Weighted clusters for the spin-1/2 Heisenberg model on a modulated square lattice, J = (0.8, 0.2, 1)

Spins 1/2 sit on an infinite square lattice with a periodic pattern of couplings. Its 2D cell has five sites (A1 to A4, B), and B(−1,0) is B shifted by (−1,0) cells. Each cell's ten bonds form three symmetry classes:
class 1, J₁ = 0.8: A1–A4, A2–A3 (making dimers)
class 2, J₂ = 0.2: A1–B(−1,0), A2–B, A3–B(0,1), A4–B (making four-arm stars)
class 3, J₃ = 1: A1–A2, A1–A3(−1,0), A2–A4(0,1), A3–A4(1,1) (making squares)
H = Σ J Sᵢ·Sⱼ counts each bond once, with ħ = 1. Bound the ground-state energy per site, e.

Bounds are rounded outwards (lower ones down, upper ones up). Unless stated otherwise, gaps and percentages come from the printed numbers.

Let c₁, c₂, c₃ be the means of ⟨S·S⟩ over each class. Then e = 0.32 c₁ + 0.16 c₂ + 0.8 c₃. Adding angular momenta shows c₁ + 2c₃ ≥ −5/4 on a three-arm star (A1, A2, A4, A3(−1,0)), c₂ + 2c₃ ≥ −5/4 on a three-arm star (A1, A2, A3(−1,0), B(−1,0)) and c₁ + c₂ + 2c₃ ≥ −3/2 on a four-arm star (A1, A2, A4, A3(−1,0), B(−1,0)). Multiplying by 0.24, 0.08 and 0.08 and summing gives e ≥ −0.5200.

Any state bounds e from above. These repeat a unit along the given cell vectors, perhaps with commuting or disjoint gates on top, so that interval arithmetic can evaluate them on the infinite lattice.
optimized unit | repeated by | e ≤
ten unentangled spins | (1,1) (1,−1) | −0.32 + 10⁻⁶
ten spins with 20 commuting gates exp(−iθSᶻSᶻ), one a bond, in local axes | (1,1) (1,−1) | −0.4262
two 10-site clusters | (2,0) (0,2) | −0.4300
two 10-site clusters joined by five 4-site gates | (2,0) (0,2) | −0.4448

For Anderson's cluster bound, spread one cell's total couplings, 1.6 for c₁, 0.8 for c₂ and 4 for c₃, over the matching terms in a cluster, to make an operator W. Averaged over its symmetry copies, ⟨W⟩ = 5e in the ground state, so e ≥ λ/5 for its lowest eigenvalue λ. The weights can be tuned, and other terms added with weights that cancel over equivalent places, since neither changes that average. These are five of 46 clusters tried with tuned weights, each the best trade-off of bound and simplicity in its size range, except V, picked as a weaker contrast:
I, A1 with its four neighbours and one further site: A1, A2, A3(−1,0), A4, B(−1,0), A4(0,1)
II, A1 with its four neighbours and three further sites: A1, A2, A3(−1,0), A4, B(−1,0), A2(−1,0), A3(−1,−1), A4(0,1)
III, A1 with its four neighbours and six further sites: A1, A2, A3(−1,0), A4, B(−1,0), A2(−1,0), A3(−1,−1), A4(0,1), B, A2(0,−1), A3
IV, A1 with its four neighbours and eight further sites: A1, A2, A3(−1,0), A4, B(−1,0), A2(−1,0), A3(−1,−1), A4(0,1), B, A2(0,−1), A3, A4(−1,0), A1(0,−1)
V, B with its four neighbours and eight further sites: B, A2, A4, A1(1,0), A3(0,−1), A1, A3, A2(0,−1), A4(1,0), A2(1,0), A4(0,1), A1(1,−1), A3(−1,−1)

The table has certified lower bounds on e, with the number of free weights in brackets. The gap is from a row's best bound to the best trial state's energy, relative to that energy's magnitude, 0.4448.
cluster | sites | bonds by class | equal weights | tuned weights | added pair terms | added four-site terms | gap | seconds
I | 6 | 1+1+4 | −0.5283 | −0.4946 (3) | −0.4932 (5) | −0.4932 (6) | 11% | <0.1
II | 8 | 2+3+5 | −0.5508 | −0.4885 (7) | −0.4841 (13) | −0.4840 (29) | 8.8% | 0.2
III | 11 | 3+5+6 | −0.4946 | −0.4746 (11) | −0.4697 (31) | not run | 5.6% | 0.9
IV | 13 | 3+6+8 | −0.5047 | −0.4735 (14) | −0.4671 (49) | not run | 5.0% | 8
V | 13 | 4+4+8 | −0.4837 | −0.4825 (1) | −0.4709 (2) | not run | 5.9% | 0.9
On IV, tuned weights close 52% of the gap from −0.5047 and added pair terms 11%. The 11 sites of III beat the 13 of V by 0.0012.

Number the sites of IV from 1 to 13. Each row's terms share its weight evenly.
for | terms | equal weight | mean in a ground state of that W | tuned weight
c₁ | 1–4 | 8/15 | −0.302 | 1.02
c₁ | 2–11 | 8/15 | −0.481 | 0.34
c₁ | 3–6 | 8/15 | −0.467 | 0.24
c₂ | 1–5 | 2/15 | −0.284 | 0.36
c₂ | 2–9 | 2/15 | −0.191 | 0.23
c₂ | 4–9 | 2/15 | −0.171 | 0.21
c₂ | 5–6 | 2/15 | −0.335 | −0.02
c₂ | 5–7 | 2/15 | −0.198 | −0.01
c₂ | 5–12 | 2/15 | −0.464 | 0.03
c₃ | 1–2 | 0.5 | −0.322 | 1.16
c₃ | 1–3 | 0.5 | −0.339 | 0.98
c₃ | 2–8 | 0.5 | −0.382 | 0.48
c₃ | 3–8 | 0.5 | −0.394 | 0.31
c₃ | 4–7 | 0.5 | −0.428 | 0.48
c₃ | 4–10 | 0.5 | −0.425 | 0.49
c₃ | 7–13 | 0.5 | −0.477 | 0.05
c₃ | 10–13 | 0.5 | −0.507 | 0.05
Equal weights let c₃ be −0.507 on 10–13 but −0.322 on the equivalent 1–2. Tuning gives these two terms the weights 0.050 and 1.2, and both means become −0.413 in a mixture of the tuned W's lowest states. For total Sᶻ = 1/2, 3/2, 5/2, 7/2, 9/2, W's lowest levels are −2.3673, −2.3673, −2.3141, −2.2087, −1.6318, and no other sector goes below the least of them. With these rounded weights, interval Cholesky factorization proves W ≥ −2.3673, so e ≥ −0.4735.

That optimum still tells apart operators that the lattice makes equivalent. Added terms equalize the sets (a), (b) and (c) in turn, each the best of up to four tried, using nine of the 35 further free weights.
set | added terms | mean just before its turn | weight
(a) | S·S on 1–12 | 0.121 | −0.12
(a) | S·S on 6–7 | 0.200 | 0.12
(b) | S·S on 1–13 | −0.149 | 0.08
(b) | S·S on 2–6 | −0.173 | −0.03
(b) | S·S on 3–11 | −0.210 | 0
(b) | S·S on 4–8 | −0.183 | −0.05
(c) | S·S on 1–6 | 0.169 | −0.37
(c) | S·S on 1–7 | 0.182 | −0.02
(c) | S·S on 2–4 | 0.184 | −0.01
(c) | S·S on 6–12 | 0.223 | 0.03
(c) | S·S on 7–12 | 0.178 | 0.02
(c) | S·S on 8–11 | 0.213 | 0.35
The 17 earlier weights are now 0.93, 0.55, 0.12, 0.36, 0.32, 0.14, −0.03, 0, 0.01, 1.44, 0.98, 0.64, 0.19, 0.33, 0.36, 0.02, 0.04. With this rounding, W ≥ −2.3460, so e ≥ −0.4692, a gain of 0.0043. With unrounded weights, the three steps bring 29%, 17% and 54% of the gain. The table's −0.4671 comes from a separate certificate, with all 49 free weights tuned to seven decimals.

The best lower bound is the table's entry for IV with added pair terms, whose certificate isn't printed. So −0.4671 ≤ e ≤ −0.4448, which is 0.1248 to 0.1471 below the unentangled state's −0.32. Quantum Monte Carlo on 980 sites at temperature 1/40 gives an uncertified −0.4507 ± 0.0001, 74% of the way from the lower bound to the upper.
uncertified mean | optimum of cluster IV | best trial state | difference × coefficient in e
c₁ | −0.2913 | −0.2507 | 0.0130
c₂ | −0.2704 | −0.2199 | 0.0081
c₃ | −0.4132 | −0.4118 | 0.0011
The last column adds up to 0.0222, which differs from cluster IV's gap of 0.0223 owing to rounding.

Retuning cluster IV, without added terms, at other values of J₁ gives these bounds, beside its uncertified means:
J₁ | e ≥ | c₁ | c₂ | c₃
0.2 | −0.4222 | −0.11 | −0.22 | −0.47
0.4 | −0.4337 | −0.18 | −0.24 | −0.46
0.6 | −0.4509 | −0.25 | −0.26 | −0.44
1 | −0.5010 | −0.37 | −0.27 | −0.39
1.2 | −0.5329 | −0.42 | −0.26 | −0.36
1.6 | −0.6083 | −0.51 | −0.24 | −0.30
Used as a trial state at another J₁, the original ground state has energy e + (0.4 c₁)(J₁ − 0.8), which can't be below that row's bound. Since e ≤ −0.4448, J₁ = 1.6 gives c₁ ≥ (−0.6083 + 0.4448)/0.32 ≥ −0.511 and J₁ = 0.2 gives c₁ ≤ (−0.4222 + 0.4448)/(−0.24) ≤ −0.094.